A three-state model of the dipole moment μ_z of AlH²⁺, bounded by hand

AlH²⁺ has a bond of 1.65 Å, with z pointing from Al to H. Take the Coulomb Hamiltonian Ĥ of 2 electrons in all 31 aug-cc-pVDZ orbitals outside a frozen core of 10 electrons, where Hartree–Fock (RHF) fills 4σ². A is the dipole moment μ_z, Σqz over all charges q, about the centre of nuclear charge (in D).

Keep only the RHF determinant Φ and the normalized parts 4σ² → 5σ² of ĤΦ and 4σ → 5σ of AΦ. In that order, rounding defines a finite model. With rows separated by semicolons, the energy above Φ's, in 0.01 Eh, is
H = [0, 8, 0; 8, 54, 13; 0, 13, 27],
and A = −1.672 + 0.1B, with
B = [0, 0, 50; 0, 101, 50; 50, 50, 51].
Enclose ⟨B⟩ in the lowest eigenvector ψ of H, whose eigenvalue is E₀. Bounds are rounded outwards.

The bounds on s² and 2sΔ, and the second proof's energy U, are rounded up before they are used. Widths and the percentage come from the printed numbers.

Without its first row and column, H has Gershgorin discs that start at 54 − 13 = 41 and 27 − 13 = 14. By interlacing, its second eigenvalue is at least β = 14. The discs of B give −50 ≤ B ≤ 151. A trial vector with mean energy U and variance σ² is within an angle of ψ whose sine s obeys s² ≤ σ²/(σ² + (β − U)²). If B has mean b and variance Δ² in it, splitting ψ along and across it gives b − 2sΔ − s²(b + 50) ≤ ⟨B⟩ ≤ b + 2sΔ + s²(151 − b).

Φ itself has U = b = 0, σ² = 8² = 64 and Δ² = 50² = 2500. So s² ≤ 64/(64 + 14²) ≈ 0.247, 2sΔ ≤ 49.7, and ⟨B⟩ lies in [−63, 87].

First-order perturbation theory gives (1, −8/54, 0/27), and 20 times that rounds to v = (20, −3, 0). Then v·v = 409, Hv = (−24, −2, −39) and Bv = (0, −303, 850), so U = −474/409 ≈ −1.15892, σ² = 2101/409 − U² ≈ 3.7938, b = 909/409 ≈ 2.222 and Δ² = 814309/409 − b² ≈ 1986. So s² ≤ 3.7938/(3.7938 + 15.159²) ≈ 0.0163, 2sΔ ≤ 11.4, and ⟨B⟩ lies in [−11, 17].

Correcting each entry but the first by its residual over H_ii − U gives (20, −3 + 5.5/55.2, 39/28.2), and 5 times that rounds to v = (100, −15, 7). Then v·v = 10274, Hv = (−120, 81, −6) and Bv = (350, −1165, 4607), so U = −13257/10274 ≈ −1.290345, σ² = 20997/10274 − U² ≈ 0.37871, b = 84724/10274 ≈ 8.246 and Δ² = 22704174/10274 − b² ≈ 2142. So s² ≤ 0.37871/(0.37871 + 15.29²) ≈ 0.00162, 2sΔ ≤ 3.73, and ⟨B⟩ lies in [4.4, 12.3].

Correcting each entry but the first by its residual over H_ii − U gives (100, −15 − 61.6/55.3, 7 − 3/28.3), and 5 times that rounds to v = (500, −81, 34). Then v·v = 257717, Hv = (−648, 68, −135) and Bv = (1700, −6481, 22684), so U = −334098/257717 ≈ −1.2963755, σ² = 442753/257717 − U² ≈ 0.037392, b = 2146217/257717 ≈ 8.328 and Δ² = 559457217/257717 − b² ≈ 2101. So s² ≤ 0.037392/(0.037392 + 15.296²) ≈ 0.000160, 2sΔ ≤ 1.16, and ⟨B⟩ lies in [7.1, 9.6].

A second proof needs no gap. If H + λB − L is positive, its mean in ψ gives λ⟨B⟩ ≥ L − E₀ ≥ L − U, with U = −1.2963 from the last v. Each L is just under the lowest eigenvalue of H + λB, found numerically, at the best of 12 round λ of each sign. For λ = 0.005 and L = −1.2553 that matrix is [1.2553, 8, 0.25; 8, 55.7603, 13.25; 0.25, 13.25, 28.5103]. Eliminating from the last row up, exactly but shown rounded, leaves [1.25311, 7.88381; 7.88381, 49.60244], and finally 1.25311 − 7.88381²/49.60244 ≈ 5×10⁻⁵. All pivots are positive, so ⟨B⟩ ≥ (−1.2553 + 1.2963)/0.005 = 8.2.

For λ = −0.005 and L = −1.3443 that matrix is [1.3443, 8, −0.25; 8, 54.8393, 12.75; −0.25, 12.75, 28.0893]. Eliminating from the last row up, exactly but shown rounded, leaves [1.34207, 8.11348; 8.11348, 49.05195], and finally 1.34207 − 8.11348²/49.05195 ≈ 6×10⁻⁵. All pivots are positive, so ⟨B⟩ ≤ (−1.3443 + 1.2963)/(−0.005) = 9.6.

The second proof's interval is 1.8 times narrower than the first proof's best. Together they put ⟨B⟩ in [8.2, 9.6], and this model's ⟨A⟩ in [−0.852, −0.712] D. Diagonalization (uncertified) gives E₀ = −1.2975, a second eigenvalue of 22.1 against β = 14, and ⟨B⟩ = 8.899, of whose size the width is 16%. With all ¹A₁ states of these orbitals, ⟨A⟩ would be −1.22; the bounds cover neither the truncation nor the rounding.